Lattice gas on the bcc lattice, with a hard core, V₅, V₆, V₇ and V₈

The infinite bcc lattice consists of the integer points (x, y, z) with all three coordinates even or all odd, with metric R² = x² + y² + z². Each site has an occupation n = 0 or 1, and H = Σ V nᵢnⱼ, counting each pair once, with couplings labelled by symmetry class. No two particles may form a pair of class 1, 2, 3 or 4.

class | R² | example | pairs per site
1 | 3 | (0,0,0) to (1,1,1) | 4
2 | 4 | (0,0,0) to (2,0,0) | 3
3 | 8 | (0,0,0) to (2,2,0) | 6
4 | 11 | (0,0,0) to (3,1,1) | 12
5 | 12 | (0,0,0) to (2,2,2) | 4
6 | 16 | (0,0,0) to (4,0,0) | 3
7 | 19 | (0,0,0) to (3,3,1) | 12
8 | 20 | (0,0,0) to (4,2,0) | 12

Bound the least energy per site E₀ at each density θ from 0 to close packing, for (V₅, V₆, V₇, V₈) = (8, 5, −4, −2), (4, 1, 2, −1), (4, 2, 3, −1), (3, −1, 1, 1) and (4, −2, 3, −1).

With spatial averages θ = ⟨n⟩ and P = ⟨nᵢnⱼ⟩, the energy per site is E = 4V₅P₅ + 3V₆P₆ + 12V₇P₇ + 12V₈P₈. An inequality that holds in every state of a small cluster can be averaged over all the cluster's symmetry images. That makes it a linear constraint on these moments in any configuration, periodic or not. Below, a, b, c, … are the values on a cluster's sites, in order, and brackets give the classes of their pairs. Coexisting domains of two structures attain the chord between their points (θ, E). Kanamori's method proves a chord to be E₀ by writing E minus the chord as a sum of nonnegative terms.

For (8, 5, −4, −2), E = 32P₅ + 15P₆ − 48P₇ − 24P₈. A search of periodic cells suggests these structures, with moments (θ, P₅, P₆, P₇, P₈):
I: the empty lattice; (0, 0, 0, 0, 0); E = 0
II: particles only where 6x + 5y + 3z ≡ 0 mod 15 (15-site cell, space group I4/m); (1/15, 0, 0, 1/45, 1/90); E = −4/3
III: particles only at (0,0,0), with periods (2,2,2), (2,−2,2), (−2,2,2) (8-site cell, space group Im-3m); (1/8, 1/8, 1/8, 0, 0); E = 47/8

On the 6-site cluster a (−1,−1,−1), b (0,0,0), c (2,2,0), d (1,1,1), e (2,0,2), f (0,2,2) [ab, bc, bd, be, bf, cd, ce, cf, de, df, ef excluded; ad in class 5; ac, ae, af in 7], the integer N = b+c+d+e+f−a has ⟨N⟩ = 4θ and ⟨N²⟩ = 6θ − 2P₅ − 6P₇, so N(N−1) ≥ 0 gives L₁ = θ − P₅ − 3P₇ ≥ 0.
On the 7-site cluster a (0,0,−2), b (1,1,−1), c (−2,−2,0), d (2,0,0), e (0,2,0), f (1,1,1), g (0,0,2), add these lines, whose means follow the arrows:
  2c → 2θ
  −(ac + cg) → −2P₅
  −2(bc + cf) → −4P₇
  −2(cd + ce) → −4P₈
Over 16 allowed states the least sum is 0, so L₂ = θ − P₅ − 2P₇ − 2P₈ ≥ 0.
Chord I–II is exact, as E + 20θ = 8L₁ + 12L₂ + 52P₅ + 15P₆ ≥ 0.
On a (1,1,−1), b (0,0,0), c (2,0,0), d (0,2,0), e (2,2,0), f (1,−1,1), g (−1,1,1), k (1,1,1), l (3,1,1), m (1,3,1), o (0,0,2), p (2,0,2), r (0,2,2), s (2,2,2), t (1,1,3) [98 pairs excluded; bs, cr, dp, eo in 5; at, fm, gl in 6], N = a+b+c+d+e+f+g+k+l+m+o+p+r+s+t has ⟨N⟩ = 15θ and ⟨N²⟩ = 15θ + 8P₅ + 6P₆, so (N−1)(N−2) ≥ 0 gives L₃ = 1 − 15θ + 4P₅ + 3P₆ ≥ 0.
On a (0,0,−2), b (1,−1,−1), c (−1,1,−1), d (1,1,−1), e (0,−2,0), f (−2,0,0), g (0,0,0), k (2,0,0), l (0,2,0), m (2,2,0), o (−1,−1,1), p (1,−1,1), r (−1,1,1), s (1,1,1), t (3,1,1), u (1,3,1), v (0,0,2), w (2,0,2), β (0,2,2), γ (2,2,2), ζ (1,1,3), add:
  −(b + c + d + g + k + l + m + o + p + r + s + v + w + β + γ) → −15θ
  br + cp + do + gγ + kβ + lw + mv → 7P₅
  bβ + bγ + cw + cγ + mo + oγ − (at + au + et + eζ + fu + fζ) → 0, in class 7
Over 77 allowed states the least sum is −1, so L₄ = 1 − 15θ + 7P₅ ≥ 0.
Chord II–III is exact, as E − ((865/7)θ − 67/7) = 8L₁ + 12L₂ + 5L₃ + (32/7)L₄ ≥ 0.
Also 1/8 − θ = (7/8)L₁ + (1/8)L₄ + (21/8)P₇, so III is close-packed.

So at chemical potential μ the ground state has θ = 1/15 for −20 < μ < 865/7. A linear program at fixed θ also bounds E₀, starting from the range that the one-site moment leaves each term alone (Fréchet's inequalities). The table gives its bound at the θ of II and III as larger clusters are admitted, and the worst gap there, relative to |E| = 47/8 of III.

θ | 1/15 | 1/8 | gap
each term alone (Fréchet) | −24/5 | −9 | 253%
plus L on ≤ 6 sites | −8/3 | −5 | 185%
plus L on ≤ 7 sites | −4/3 | −5/2 | 143%
plus L on ≤ 15 sites | −4/3 | 47/8 | 0
plus L on ≤ 21 sites | −4/3 | 47/8 | 0

For (4, 1, 2, −1), E = 16P₅ + 3P₆ + 24P₇ − 12P₈. The candidates are:
I: θ = 0, E = 0
IV: particles only at (0,0,0), with periods (4,0,0), (2,4,0), (2,0,4) (16-site cell, space group I4/mmm); (1/16, 0, 1/48, 0, 1/48); E = −3/16
V: particles only where 4x + y + 2z ≡ 0 mod 14 (14-site cell, space group R-3); (1/14, 1/56, 0, 0, 1/56); E = 1/14
III: θ = 1/8, E = 19/8

On a (0,0,−2), b (0,−2,0), c (0,0,0), d (2,0,0), e (4,0,0), f (0,2,0), g (0,0,2) [ab, ac, ad, af, bc, bd, bg, cd, cf, cg, de, df, dg, fg excluded; ag, bf, ce in 6; ae, be, ef, eg in 8], N = a+b+c+d−e+f+g has ⟨N⟩ = 5θ and ⟨N²⟩ = 7θ + 2P₆ − 8P₈, so N(N−1) ≥ 0 gives L₅ = θ + P₆ − 4P₈ ≥ 0.
Chord I–IV is exact, as E + 3θ = 3L₅ + 16P₅ + 24P₇ ≥ 0.
On a (−1,−1,−1), b (1,−1,−1), c (3,−1,−1), d (−1,1,−1), e (1,1,−1), f (3,1,−1), g (0,−2,0), k (2,−2,0), l (0,0,0), m (2,0,0), o (0,2,0), p (2,2,0), r (−1,−1,1), s (1,−1,1), t (3,−1,1), u (−1,1,1), v (1,1,1), w (3,1,1), β (0,−2,2), γ (2,−2,2), ζ (0,0,2), η (2,0,2), κ (0,2,2), ξ (2,2,2), add:
  −(a + c + d + f + g + k + o + p + r + t + u + w + β + γ + κ + ξ) − 2(b + e + l + m + s + v + ζ + η) → −32θ
  av + bu + bw + cv + ds + er + et + fs + gη + kζ + lγ + lξ + mβ + mκ + oη + pζ → 16P₅
  aγ + aη + aκ + bκ + bξ + cβ + cζ + cξ + dβ + dη + dξ + eβ + eγ + fγ + fζ + fκ → 16P₇
Over 139 allowed states the least sum is −2, so L₆ = 1 − 16θ + 8P₅ + 8P₇ ≥ 0.
Chord IV–V is exact, as E − (29θ − 2) = 3L₅ + 2L₆ + 8P₇ ≥ 0.
On a (0,0,−2), b (2,0,−2), c (0,−2,0), d (2,−2,0), e (−2,0,0), f (0,0,0), g (2,0,0), k (4,0,0), l (0,2,0), m (2,2,0), o (0,0,2), p (2,0,2), add:
  2(e + k) + a + b + c + d + l + m + o + p → 12θ
  −2(ad + am + bc + bl + cp + do + lp + mo) → −16P₅
  2(ao + bp + cl + dm) − 2(eg + fk) → 4P₆
  −2(ap + bo + cm + dl) − 3(ak + be + ck + de + em + ep + kl + ko) → −32P₈
Over 54 allowed states the least sum is 0, so L₇ = 3θ − 4P₅ + P₆ − 8P₈ ≥ 0.
Chord V–III is exact, as E − (43θ − 3) = (1/2)L₃ + (5/2)L₆ + (3/2)L₇ + 4P₇ ≥ 0.
So θ = 1/16 for −3 < μ < 29 and θ = 1/14 for 29 < μ < 43.

For (4, 2, 3, −1), E = 16P₅ + 6P₆ + 36P₇ − 12P₈. The candidates are:
I: θ = 0, E = 0
VI: particles only where 4x + y + 2z ≡ 0 mod 18 (18-site cell, space group R-3); (1/18, 0, 0, 0, 1/72); E = −1/6
IV: θ = 1/16, E = −1/8
V: θ = 1/14, E = 1/14
III: θ = 1/8, E = 11/4

Chord I–VI is exact, as E + 3θ = 3L₅ + 16P₅ + 3P₆ + 36P₇ ≥ 0.
On a (0,0,−2), b (2,0,−2), c (−1,−1,−1), d (1,−1,−1), e (3,−1,−1), f (−1,1,−1), g (1,1,−1), k (3,1,−1), l (0,−2,0), m (2,−2,0), o (0,0,0), p (2,0,0), r (0,2,0), s (2,2,0), t (−1,−1,1), u (1,−1,1), v (3,−1,1), w (−1,1,1), β (1,1,1), γ (3,1,1), ζ (0,0,2), η (2,0,2), κ (0,2,2), ξ (2,2,2), add:
  κ + ξ − (a + b + c + d + e + f + g + k + l + m + o + p + r + s + t + u + v + w + β + γ + ζ + η) → −20θ
  2(am + bl) + as + br + cβ + dw + dγ + eβ + fu + gt + gv + ku + lη + mζ + rη + sζ − (oξ + pκ) → 16P₅
  aζ + bη + ce + fk + lr + ms + tv + wγ → 8P₆
  av + aγ + bt + bw + cs + cη + er + eζ + fm + fη + kl + kζ + lγ + mw + rv + st − (cκ + dκ + dξ + eξ) → 12P₇
  aη + bζ + ck + cv + ef + et + fγ + kw + ls + mr + tγ + vw − (aκ + bξ + lκ + mξ) → 8P₈
  cγ + ew + fv + kt − (aξ + bκ + lξ + mκ) → 0, in a further class 9, with R² = 24
Over 129 allowed states the least sum is −1, so L₈ = 1 − 20θ + 16P₅ + 8P₆ + 12P₇ + 8P₈ ≥ 0.
Chord VI–IV is not proved: E − (6θ − 21/40) = (18/5)L₅ + (9/40)L₆ + (3/10)L₈ + (47/5)P₅ + (153/5)P₇ ≥ 0 falls 1/40 short, at moments (1/16, 0, 1/80, 0, 3/160) for which no structure was found.
Chord IV–V is not proved: E − (22θ − 61/40) = (18/5)L₅ + (49/40)L₆ + (3/10)L₈ + (7/5)P₅ + (113/5)P₇ ≥ 0 falls 1/40 short, at moments (1/16, 0, 1/80, 0, 3/160) for which no structure was found.
Chord V–III is exact, as E − (50θ − 7/2) = (3/2)L₃ + 2L₆ + (3/2)L₇ + 20P₇ ≥ 0.

For (3, −1, 1, 1), E = 12P₅ − 3P₆ + 12P₇ + 12P₈. The candidates are:
I: θ = 0, E = 0
VII: particles only at (0,0,0), with periods (4,0,0), (0,4,0), (0,0,4) (16-site cell, space group Pm-3m); (1/16, 0, 1/16, 0, 0); E = −3/16
III: θ = 1/8, E = 9/8

On (0,0,0), (4,0,0), (1,3,1) [ac excluded; ab in 6; bc in 7], (a−b+c)(a−b+c−1) ≥ 0 gives L₉ = θ − P₆ − P₇ ≥ 0.
Chord I–VII is exact, as E + 3θ = 3L₉ + 12P₅ + 15P₇ + 12P₈ ≥ 0.
Chord VII–III is exact, as E − (21θ − 3/2) = (3/2)L₆ + 3L₉ + 3P₇ + 12P₈ ≥ 0.
So θ = 1/16 for −3 < μ < 21.

For (4, −2, 3, −1), E = 16P₅ − 6P₆ + 36P₇ − 12P₈. The candidates are:
I: θ = 0, E = 0
IV: θ = 1/16, E = −3/8
III: θ = 1/8, E = 5/4

On the tetrahedron a (0,0,0), b (4,0,0), c (0,2,0), d (0,0,2) [ac, ad, cd excluded; ab in 6; bc, bd in 8], N = a−b+c+d has ⟨N⟩ = 2θ and ⟨N²⟩ = 4θ − 2P₆ − 4P₈, so N(N−1) ≥ 0 gives L₁₀ = θ − P₆ − 2P₈ ≥ 0.
Chord I–IV is exact, as E + 6θ = 6L₁₀ + 16P₅ + 36P₇ ≥ 0.
Chord IV–III is exact, as E − (26θ − 2) = 2L₆ + 6L₁₀ + 20P₇ ≥ 0.
So θ = 1/16 for −6 < μ < 26.

The searches whose results were kept took 0.5 s, with candidate clusters and inequalities already listed.